Error bounds on the number of promoted electrons in H₃CAl

H₃CAl has C–Al in that order along the threefold axis z, and one H in the yz plane. It has C–H = 1.11 Å, C–Al = 2.00 Å and ∠HCAl = 112°. Ĥ is the Coulomb Hamiltonian of 10 electrons (12 more are frozen) in 8 orbitals: 5a₁² 2e⁴ 6a₁² 7a₁² of Hartree–Fock (RHF) in cc-pVDZ, and the lowest 3 of the 6 virtual combinations closest to the STO-3G space. Its rounded integrals define a finite-basis problem, not the continuum one. Energies are in mEh, with totals counted from E(RHF) = −281.503 Eh. The Fock levels are 5a₁ −908 (54% on C), 2e −527 (51% on C), 6a₁ −471, 7a₁ −277 (77% on Al), 3e 196 (98% on Al) and 8a₁ 492 (69% on Al). Percentages are uncertified weights of orbitals on sets of like atoms and, below, of vectors in excitations i → a of the RHF determinant (only the largest are listed).

ψ is the lowest of 616 ¹A′ states (in Cs), and A is the number of promoted electrons, the total occupation of the orbitals that RHF leaves empty. Operators are projected on these states. Enclose ⟨A⟩ in ψ from the means E, a and standard deviations σ, Δ of Ĥ, A in trial states φ: configuration interaction truncated by excitation rank. A sharp floor under the second level may be used. Bounds are rounded outwards. Widths are taken from the printed bounds; other table entries, intermediate steps and diagnostics use unrounded values.

As an exception, ratios quoted in the text come from the printed numbers. Bounds on sin θ are rounded up, and the worst-case cos θ down.

The one-electron matrix of A has the rounded eigenvalues 0 (×5), 1 (×3). Filling the unrounded ones from either end with 5 pairs gives A₋ = 0 ≤ A ≤ A₊ = 6. The determinant is an eigenstate of A, with Δ = 0, and its σ² = 159² is 17% 6a₁² → 8a₁², 17% 6a₁ 7a₁ → 3e² and 15% 7a₁² → 3e². The second ¹A′ level (90% 7a₁ → 3e), rounded down, is β = 197. A verified Cholesky factorization of Ĥ − β plus a rank-one term proves that only ψ lies below it (this step needs the whole matrix, and is not timed below).

Write ψ = φ cos θ + χ sin θ, with χ ⊥ φ. Any admixture of levels above β adds to the spread of φ's energy, so (Temple, Eckart) tan θ ≤ σ/(β − E), which for CISD is 29.44/(197 + 27.2): at worst, sin θ = 0.131 and cos θ = 0.9913. If B ⪰ 0 has mean b in φ, Cauchy–Schwarz gives ⟨B⟩ ≥ ⟨ψ|B|φ⟩²/b ≥ (b cos θ − Δ sin θ)²/b for a positive bracket (Weinhold). Here a = 0.066 and Δ = 0.3574. For B = A the bracket is 0.066×0.9913 − 0.3574×0.131 = 0.019, which adds next to nothing to A₋. For B = 6 − A the bracket is 5.934×0.9913 − 0.3574×0.131 = 5.836, so ⟨A⟩ ≤ 6 − 5.836²/5.934 ≈ 0.3.

The same steps for each trial state, with the milliseconds taken to find it, give:
φ | dimension | ms | E | σ | a | Δ | sin θ ≤ | lower | upper
RHF | 1 | <0.1 | 0.0 | 159 | 0.000 | 0 | 0.628 | A₋ | 2.37
CISD | 76 | 0.5 | −27.2 | 29.4 | 0.066 | 0.357 | 0.131 | A₋ | 0.26
CISDT | 242 | 2 | −27.3 | 26.3 | 0.067 | 0.359 | 0.117 | A₋ | 0.23
CISDTQ | 471 | 11 | −27.6 | 1.84 | 0.069 | 0.367 | 0.00820 | 0.063 | 0.076
CISDTQ5 | 586 | 18 | −27.6 | 0.231 | 0.0692 | 0.367 | 0.00103 | 0.0684 | 0.0700

Every other configuration has A ≥ 1, so the RHF determinant has a weight of at least 0.9300 in ψ. The width at CISDTQ5 is 2.3% of 0.0692, the distance from RHF's 0 to the uncertified true 0.0692.

Diagonalization (uncertified) gives E₀ = −27.63 and ⟨A⟩ = 0.06919, and locates the slack. For some of the trial states, the table compares the bound on sin θ that an exact E₀ would allow with the true value, and then shows what the error χ is made of and how much it changes ⟨A⟩:
φ | E − E₀ | Eckart's √((E − E₀)/(β − E₀)) | true sin θ | χ | cosine of χ and (A − a)φ | linear term, sin 2θ ⟨χ, Aφ⟩ | ⟨A⟩ − a
CISD | 0.46 | 0.046 | 0.016 | 76% quadruples | 0.17 | 0.0020 | 0.0029
CISDT | 0.37 | 0.041 | 0.014 | 95% quadruples | 0.18 | 0.0018 | 0.0026
CISDTQ | 0.0012 | 0.0024 | 0.00069 | 96% 5-fold excitations | 0.020 | 1.0×10⁻⁵ | 1.3×10⁻⁵
CISDTQ5 | 1.3×10⁻⁵ | 0.00025 | 5.9×10⁻⁵ | 97% 6-fold excitations | 0.0021 | 9.1×10⁻⁸ | 1.1×10⁻⁷

At CISDT, the bound on sin θ is 8.4 times the truth: it allows for an error only 225 above E₀, while the root-mean-square excitation is 1830. For CISDT, (A − a)φ is 96% doubles and χ mainly quadruples, and taking the two as parallel overstates the linear term 5.6-fold.

With CISDTQ5's sin θ ≤ 0.00103, other observables are bounded too:
observable | range | RHF | a | Δ | lower | upper
kinetic energy, ½Σp² over the 10 active electrons (in Eh) | [9.66, 15.15] | 9.9631 | 10.0098 | 0.641 | 10.0084 | 10.0112
quadrupole moment Θ_zz, ½Σq(3z² − r²) over all charges q, about the centre of nuclear charge (in ea₀²) | [−15.5, 27.4] | −6.433 | −5.973 | 6.19 | −5.987 | −5.960

Varying C–Al, with new orbitals, CISDTQ5 gives:
C–Al | β − E | σ | sin θ ≤ | range | a | Δ | lower | upper
2.00 Å | 225 | 0.231 | 0.00103 | [0, 6] | 0.0692 | 0.367 | 0.0684 | 0.0700
2.30 Å | 209 | 0.119 | 0.000569 | [0, 6] | 0.08451 | 0.405 | 0.08405 | 0.08498
2.70 Å | 180 | 0.0592 | 0.000330 | [0, 6] | 0.10790 | 0.456 | 0.10759 | 0.10820
3.20 Å | 145 | 0.0324 | 0.000223 | [0, 6] | 0.13780 | 0.510 | 0.13757 | 0.13803

So ⟨A⟩ rises at each step from 2.00 Å to 3.20 Å.